Ground-state phase diagram of the Ising model on the strained honeycomb lattice

The infinite strained honeycomb lattice has sites (0,0), (0,2), repeated with periods (1,3) and (−1,3), with metric R² = 4x² + y². Each site has a spin σ = ±1, and H = Σ J σᵢσⱼ, counting each pair once, with couplings labelled by symmetry class.

class | R² | example | pairs per site
1 | 4 | (0,0) to (0,2) | 1/2
2 | 5 | (1,−1) to (0,0) | 1
4 | 16 | (0,0) to (2,0) | 1
4′ | 16 | (0,−4) to (0,0) | 1/2

Bound the ground-state energy per site, E₀, for all real J₁, J₂, J₄ and J₄′.

With spatial averages C = ⟨σᵢσⱼ⟩, the energy per site is E = (1/2)J₁C₁ + J₂C₂ + J₄C₄ + (1/2)J₄′C₄′. An inequality that holds in every state of a small cluster can be averaged over all the cluster's symmetry images. That makes it a linear constraint on these moments in any configuration, periodic or not. Below, a, b, c, … are the values on a cluster's sites, in order, and brackets give the classes of their pairs.

On the triangle a (1,−1), b (0,0), c (2,0) [ab, ac in class 2; bc in 4], ⟨(b+c−a)²⟩ = 3 − 4C₂ + 2C₄ ≥ 1, as the sum is odd, so L₁ = 1 − 2C₂ + C₄ ≥ 0.
On the sites of L₁, (a+b+c)² ≥ 1 gives L₂ = 1 + 2C₂ + C₄ ≥ 0.
On the 4-site cluster a (0,0), b (0,2), c (1,3), d (1,−1) [ab in 1; bc, da in 2; cd in 4′], one of a = b, b = c, c ≠ d, d = a must fail. Their failure rates obey (1 − C₁)/2 + 2(1 − C₂)/2 + (1 + C₄′)/2 ≥ 1, or L₃ = 2 − C₁ − 2C₂ + C₄′ ≥ 0.
On the sites of L₃, one of a = b, b ≠ c, c ≠ d, d ≠ a must fail. Their failure rates obey (1 − C₁)/2 + 2(1 + C₂)/2 + (1 + C₄′)/2 ≥ 1, or L₄ = 2 − C₁ + 2C₂ + C₄′ ≥ 0.
On a (0,0), b (1,−1), c (1,3), d (0,2) [da in 1; ab, cd in 2; bc in 4′], one of a = b, b = c, c = d, d ≠ a must fail. Their failure rates obey 2(1 − C₂)/2 + (1 − C₄′)/2 + (1 + C₁)/2 ≥ 1, or L₅ = 2 + C₁ − 2C₂ − C₄′ ≥ 0.
On a (1,3), b (1,−1), c (0,0), d (0,2) [cd in 1; bc, da in 2; ab in 4′], one of a = b, b ≠ c, c ≠ d, d ≠ a must fail. Their failure rates obey (1 − C₄′)/2 + 2(1 + C₂)/2 + (1 + C₁)/2 ≥ 1, or L₆ = 2 + C₁ + 2C₂ − C₄′ ≥ 0.

These, with the obvious 1 + C₁ ≥ 0, 1 − C₁ ≥ 0, 1 − C₄ ≥ 0, 1 + C₄′ ≥ 0 and 1 − C₄′ ≥ 0, enclose a polytope with 10 vertices. As E is linear, its least value at a vertex bounds E₀ from below.

vertex | k with Lₖ = 0 | C₁ | C₂ | C₄ | C₄′ | E
I | 1, 3, 5 | 1 | 1 | 1 | 1 | (J₁ + 2J₂ + 2J₄ + J₄′)/2
II | 2, 4, 6 | −1 | −1 | 1 | −1 | (2J₄ − J₁ − 2J₂ − J₄′)/2
III | 1, 2, 3, 4 | 1 | 0 | −1 | −1 | (J₁ − 2J₄ − J₄′)/2
IV | 2, 4, 6 | 1 | −1 | 1 | 1 | (J₁ − 2J₂ + 2J₄ + J₄′)/2
V | 1, 3, 5 | −1 | 1 | 1 | −1 | (2J₂ + 2J₄ − J₁ − J₄′)/2
VI | 1, 2, 5, 6 | −1 | 0 | −1 | 1 | (J₄′ − J₁ − 2J₄)/2
VII | 3, 4 | 1 | 0 | 1 | −1 | (J₁ + 2J₄ − J₄′)/2
VIII | 1, 2 | 1 | 0 | −1 | 1 | (J₁ − 2J₄ + J₄′)/2
IX | 5, 6 | −1 | 0 | 1 | 1 | (2J₄ + J₄′ − J₁)/2
X | 1, 2 | −1 | 0 | −1 | −1 | (−J₁ − 2J₄ − J₄′)/2

Periodic structures realize these:
I: σ = +1 everywhere.
II: σ = −1 only where y ≡ 0 mod 3 (2-site cell).
III: σ = −1 only where 3x − y ≡ 0, 10 mod 12 (4-site cell).
IV: σ = −1 only where x ≡ 0 mod 2 (4-site cell).
V: σ = −1 only where y ≡ 0, 5 mod 6 (4-site cell).
VI: σ = −1 only where x + y ≡ 0 mod 4 (4-site cell).
VII: σ = −1 only where y ≡ 0, 2, 3, 5 mod 12 (8-site cell).
VIII: σ = −1 only where x ≡ 0, 1 mod 4 (8-site cell).
IX: σ = −1 only where y ≡ 0, 1 mod 4 (8-site cell).
X: σ = −1 only where 3x + 2y ≡ 0, 1, 3, 10 mod 12 (8-site cell).

As all 10 are realized, the bound is always exact. A realized vertex is a ground state wherever no adjacent vertex (in brackets) is lower, for example:
VIII: J₂ + 2J₄ ≥ 0 (I), J₄′ ≤ 0 (III), 2J₄ ≥ J₂ (IV), J₁ ≤ 0 (VI).
IX: J₁ + J₂ ≥ 0 (I), J₂ + J₄′ ≤ 0 (II), J₁ ≥ J₂ (IV), J₂ ≥ J₄′ (V), J₄ ≤ 0 (VI).
X: 2J₄ ≥ J₂ (II), J₁ ≥ 0 (III), J₂ + 2J₄ ≥ 0 (V), J₄′ ≥ 0 (VI).

The last table starts from the box in which each moment has its own range, and admits the Lₖ by cluster size. It counts the region's vertices and those that a structure realizes. The searches whose results were kept took 0.3 s.

inequalities | vertices | realized | relative volume
none | 16 | 4 | 2.40
up to 3 sites | 12 | 8 | 1.20
up to 4 sites | 10 | 10 | 1.00